Is Seidl's plan optimal for four electrons with a softened Coulomb repulsion?

On a continuous line, the unit cells from x = 0 to 12 have constant densities ρ = A 0.6, B 0.6, C 0.5, D 0.4, E 0.4, F 0.3, G 0.3, H 0.2, J 0.2, K 0.2, L 0.2, M 0.1. Pairs at distance d repel with w = 1/√(d² + 6.25). V is the least mean repulsion of any plan, a joint distribution of the 4 positions with density ρ.

Bounds on V are rounded outwards (lower ones down, upper ones up), and percentages come from the printed numbers. Numbers after “at least” are rounded down, and those after “within” up, as is the constant κ.

With ∫xρ = 17.6 and ∫x²ρ ≈ 118.73, the mean d² of a pair is at most (2/3)(118.73 − 309.76/4) ≈ 27.5, which would need a fixed centre of mass. As w is falling and convex in d², V ≥ 1.032.

The running totals of ρ are 0.6, 1.2, 1.7, 2.1, 2.5, 2.8, 3.1, 3.3, 3.5, 3.7, 3.9, 4. Seidl's plan puts particles where they reach t, t + 1, t + 2 and t + 3, for t uniform in (0, 1), moving linearly through
t | positions | repulsion, at the unrounded positions
0 | 0, 1.67, 3.75, 6.67 | 1.442
0.1 | 0.17, 1.83, 4, 7 | 1.421
0.2 | 0.33, 2, 4.25, 7.5 | 1.387
0.3 | 0.5, 2.2, 4.5, 8 | 1.354
0.5 | 0.83, 2.6, 5, 9 | 1.296
0.6 | 1, 2.8, 5.33, 9.5 | 1.264
0.7 | 1.17, 3, 5.67, 10 | 1.234
0.8 | 1.33, 3.25, 6, 10.5 | 1.205
0.9 | 1.5, 3.5, 6.33, 11 | 1.178
1 | 1.67, 3.75, 6.67, 12 | 1.126
Integrating over t gives V ≤ 1.29455. The plan would be optimal if w were convex in d, but w is concave below d ≈ 1.77. The tangent at d = 3.19 stays under w down to 0, and using it on that stretch makes w convex and gives V ≥ 1.27956. The two differ because neighbours come within 1.67.

A plan on cell centres becomes a continuous one, with the same distances, when all particles slide together across their cells. This one gives V ≤ 1.3057:
probability | cells | d | repulsion, rounded
0.1 | ABDG | 1, 3, 6, 2, 5, 3 | 0.3714 + 0.2561 + 0.1538 + 0.3123 + 0.1789 + 0.2561 = 1.5286
0.1 | ACEH | 2, 4, 7, 2, 5, 3 | 0.3123 + 0.2120 + 0.1345 + 0.3123 + 0.1789 + 0.2561 = 1.4061
0.2 | ACEJ | 2, 4, 8, 2, 6, 4 | 0.3123 + 0.2120 + 0.1193 + 0.3123 + 0.1538 + 0.2120 = 1.3217
0.2 | ACFK | 2, 5, 9, 3, 7, 4 | 0.3123 + 0.1789 + 0.1071 + 0.2561 + 0.1345 + 0.2120 = 1.2009
0.1 | BBEH | 0, 3, 6, 3, 6, 3 | 0.4000 + 0.2561 + 0.1538 + 0.2561 + 0.1538 + 0.2561 = 1.4759
0.1 | BDFL | 2, 4, 9, 2, 7, 5 | 0.3123 + 0.2120 + 0.1071 + 0.3123 + 0.1345 + 0.1789 = 1.2571
0.1 | BDGL | 2, 5, 9, 3, 7, 4 | 0.3123 + 0.1789 + 0.1071 + 0.2561 + 0.1345 + 0.2120 = 1.2009
0.1 | BDGM | 2, 5, 10, 3, 8, 5 | 0.3123 + 0.1789 + 0.0970 + 0.2561 + 0.1193 + 0.1789 = 1.1425

For a lower bound, take any plan and round each coordinate up or down at random, independently and without bias, to a mesh of spacing h. That adds a variance of h²/6 on average, so if w″ ≤ κ the repulsion rises by at most κh²/6 for each pair, or κh² in all. Here w″ peaks at d² = 9.375, and κ = 0.013 suffices. Whatever the plan, each cell's weight goes equally to its ends, giving node occupations m. So for any potential u on the nodes, the rounded plan costs at least the mesh bound, Σmu + min(repulsion − Σu), minimized over all their configurations. For h = 1, with an optimal u rounded:
x = 0, 1, 2, 3, 4, 5, 6, 7, 8, 9, 10, 11, 12: m = 0.3, 0.6, 0.55, 0.45, 0.4, 0.35, 0.3, 0.25, 0.2, 0.2, 0.2, 0.15, 0.05; u = 0.2637, 0.3711, 0.4607, 0.479, 0.4943, 0.449, 0.3927, 0.3445, 0.2601, 0.1798, 0.1151, 0.0567, 0
Rounded down, Σmu is 1.44901 and the minimum is −0.15707, with particles at 1, 4, 7 and 12.

Finer meshes, with upper bounds from sliding plans across cells of side h (the best of which stands for V in gap/V), give
h | nodes | mesh bound | κh², rounded up | V ≥ | V ≤ | gap/V | time
1 | 13 | 1.2919 | 0.0130 | 1.2789 | 1.3057 | 2.1% | 0.03 s
1/2 | 25 | 1.2931 | 0.0033 | 1.2898 | 1.2970 | 0.56% | 0.05 s
1/4 | 49 | 1.29412 | 0.00082 | 1.29330 | 1.29462 | 0.10% | 0.3 s
1/8 | 97 | 1.29407 | 0.00021 | 1.29386 | 1.29424 | 0.029% | 3 s

In the finest mesh plan, particles can coincide, and the centre of mass has variance 0.67, against 0.72 in Seidl's. A particle's mean distance to its nearest neighbour, by its cell, is (uncertified)
cell | A | B | C | D | E | F | G | H | J | K | L | M
Seidl's plan | 1.71 | 1.84 | 1.75 | 2.00 | 2.30 | 2.59 | 2.88 | 3.25 | 3.75 | 4.17 | 4.50 | 5.00
mesh plan | 1.85 | 1.52 | 1.88 | 2.06 | 2.33 | 2.59 | 2.88 | 3.25 | 3.75 | 4.16 | 4.50 | 5.00

The best of these bounds are 1.29386 ≤ V ≤ 1.29424, so Seidl's plan is too high by at least 0.023%. Changing the range in w = 1/√(d² + s), and taking the better of the mesh h = 1/8 and the bounds from Seidl's plan:
s | V ≥ | V ≤ | Seidl's plan | which is
1 | 1.6261 | 1.6262 | 1.6262 | optimal, as the tangent at d = 1.28 leaves w unchanged at all its distances
2.25 | 1.51447 | 1.51526 | 1.51526 | within 0.053%, but not proved optimal
16 | 1.03139 | 1.03154 | 1.03452 | too high by at least 0.28%
56.25 | 0.67807 | 0.67812 | 0.68177 | too high by at least 0.53%